Cutting an acyclic C₁₄H₁₆ hydrocarbon into fragments: lower bounds in the extended Hubbard model

The molecule is C₁₄H₁₆, with the SMILES C=CC=CC(C=C)=CC=CC(=C)C=C. Its 14 carbons, numbered in that order, have one π orbital each, and the 13 bonds are 1–2–…–7, 8–9–10–11–12, 13–14, 5–8 and 11–13. The Hamiltonian is H = −t Σ hᵢⱼ + U Σ nᵢ↑nᵢ↓ + V Σ (nᵢ − 1)(nⱼ − 1), where hᵢⱼ = Σσ (c†ᵢσ cⱼσ + h.c.) hops along a bond. Here t = 1, U = 4 and V = 1.5 on the bonds, so energies are in units of t.

We bound E₀, the lowest energy of this finite lattice model with 14 π electrons, using interacting pieces of at most five atoms.

Bounds are rounded outwards (lower ones down, upper ones up, after a tiny safety margin that can shift even round values). Gaps and percentages come from the printed numbers.

From above, the best determinant found, which breaks spin symmetry with |n↑ − n↓| up to 0.78, gives −8.432 and a matrix-product state of bond dimension 200 gives E₀ ≤ −9.862, with a hopping energy of −14.8. For a lower bound, put xᵢ = nᵢ − 1 and qᵢ = xᵢ²/2. Since Σxᵢ = 0, the on-site terms equal 4Σqᵢ. If H is cut into pieces, E₀ is at least the sum of their lowest eigenvalues, each taken over all electron numbers N and spins S (Anderson's bound).

Start with the bonds. Each term is shared equally among those of the 13 pieces that contain it. Like pieces share a row.

piece | how many | N, S | energy ≥
−h₁₂ + 4q₁ + 2q₂ + (3/2)x₁x₂ | 3 | 2, 0 | −1.3861
−h₂₃ + 2(q₂ + q₃) + (3/2)x₂x₃ | 4 | 2, 0 | −1.7656
−h₄₅ + 2q₄ + (4/3)q₅ + (3/2)x₄x₅ | 5 | 2, 0 | −1.9185
−h₁₁,₁₂ + (4/3)q₁₁ + 4q₁₂ + (3/2)x₁₁x₁₂ | 1 | 2, 0 | −1.5001

So E₀ ≥ −3×1.3861 − 4×1.7656 − 5×1.9185 − 1.5001 = −22.3133. The pieces' ground states disagree: ⟨q₆⟩ is 0.162 in {6, 7} but 0.240 in {5, 6} (the trial state has 0.145). Moving a little of a term to the piece where it contributes the higher energy raises the sum.

The next table tunes the shares, then adds a free-electron piece that spans the whole graph (its minimum is −Σ|one-electron levels|), and then lets overlapping pieces trade terms Sᵢ·Sⱼ, xᵢxⱼ and longer hops that cancel in the sum. A piece that lies inside a larger one is dropped.

pieces | how many | atoms in each | equal | tuned | free piece | trades | gap/hopping energy | seconds
bonds | 13 | 2 | −22.32 | −22.10 | −15.16 | −15.16 | 36% | 2.1
stars (an atom and its neighbours) | 10 | 3–4 | −13.06 | −11.13 | −11.13 | −11.10 | 8.4% | 3.2
connected triples | 14 | 3 | −14.18 | −12.00 | −11.76 | −11.71 | 12% | 3.9
connected sets of four | 16 | 4 | −13.96 | −10.97 | −10.97 | −10.63 | 5.2% | 11
bonds with all their neighbours | 9 | 4–5 | −13.00 | −10.78 | −10.78 | −10.45 | 4.0% | 9.8

For the bonds with all their neighbours, the three steps remove 71%, 0% and 11% of the equal shares' gap.

Here is a whole certificate on the bonds with all their neighbours, with the shares from the column “tuned” rounded. One piece is left with no terms. A piece's slack is its mean in the trial state less its bound.

piece | copies | N, S | energy ≥ | slack
−h₁₂ − 0.95h₂₃ − 0.35h₃₄ + 4q₁ + 3.9q₂ + 3q₃ − 0.55q₄ + 1.5x₁x₂ + 1.45x₂x₃ + 0.4x₃x₄ | 1 | 4, 0 | −1.994 | 0.079
−0.05(h₂₃ + h₄₅) − 0.15h₃₄ + 0.1q₂ + 0.35q₃ + 0.65q₄ − 0.05q₅ + 0.05x₂x₃ + 0.2x₃x₄ + 0.1x₄x₅ | 1 | 3, 1/2 or 5, 1/2 | −0.236 | 0.044
−0.5h₃₄ − 0.65h₄₅ − 0.2h₅₆ − 0.25h₅₈ + 0.65q₃ + 3.7q₄ + 1.95q₅ + 0.05q₆ + 0.35q₈ + 0.9(x₃x₄ + x₄x₅) + 0.35x₅x₆ + 0.5x₅x₈ | 1 | 4, 0 or 6, 0 | −1.253 | 0.215
−0.25h₄₅ − 0.75h₅₆ − 0.3h₅₈ − h₆₇ + 0.15q₄ + 2.2q₅ + 3.95q₆ + 4q₇ + 0.25q₈ + 0.45x₄x₅ + 1.1x₅x₆ + 0.55x₅x₈ + 1.5x₆x₇ | 1 | 5, 1/2 | −1.867 | 0.102
−0.05(h₄₅ + h₅₆ + h₈₉) − 0.1h₅₈ + 0.05q₄ + 0.35q₅ + 0.45q₈ + 0.1q₉ + 0.05(x₄x₅ + x₅x₆) + 0.15x₅x₈ + 0.1x₈x₉ | 1 | 5, 1/2 | −0.188 | 0.042
−0.35h₅₈ − 0.95h₈₉ − 0.7h₉,₁₀ − 0.45q₅ + 2.95q₈ + 3.75q₉ + 1.4q₁₀ + 0.3x₅x₈ + 1.4x₈x₉ + 0.95x₉x₁₀ | 1 | 4, 0 | −1.807 | 0.281
−0.3h₉,₁₀ − 0.7h₁₀,₁₁ − 0.6h₁₁,₁₂ − 0.2h₁₁,₁₃ + 0.15q₉ + 2.7q₁₀ + 1.85q₁₁ + 2.15q₁₂ − 0.05q₁₃ + 0.55x₉x₁₀ + 1.05x₁₀x₁₁ + 0.6x₁₁x₁₂ + 0.25x₁₁x₁₃ | 1 | 4, 0 or 6, 0 | −1.478 | 0.159
−0.3h₁₀,₁₁ − 0.4h₁₁,₁₂ − 0.8h₁₁,₁₃ − h₁₃,₁₄ − 0.1q₁₀ + 2.15q₁₁ + 1.85q₁₂ + 4.05q₁₃ + 4q₁₄ + 0.45x₁₀x₁₁ + 0.9x₁₁x₁₂ + 1.25x₁₁x₁₃ + 1.5x₁₃x₁₄ | 1 | 5, 1/2 | −1.999 | 0.038

So E₀ ≥ −1.994 − 0.236 − 1.253 − 1.867 − 0.188 − 1.807 − 1.478 − 1.999 = −10.822. The slacks add up to 0.960, which is this certificate's gap, and 29% of that lies in the piece on {5, 8, 9, 10}. The best entry in the table of all the cuts gives −10.45 ≤ E₀ ≤ −9.862.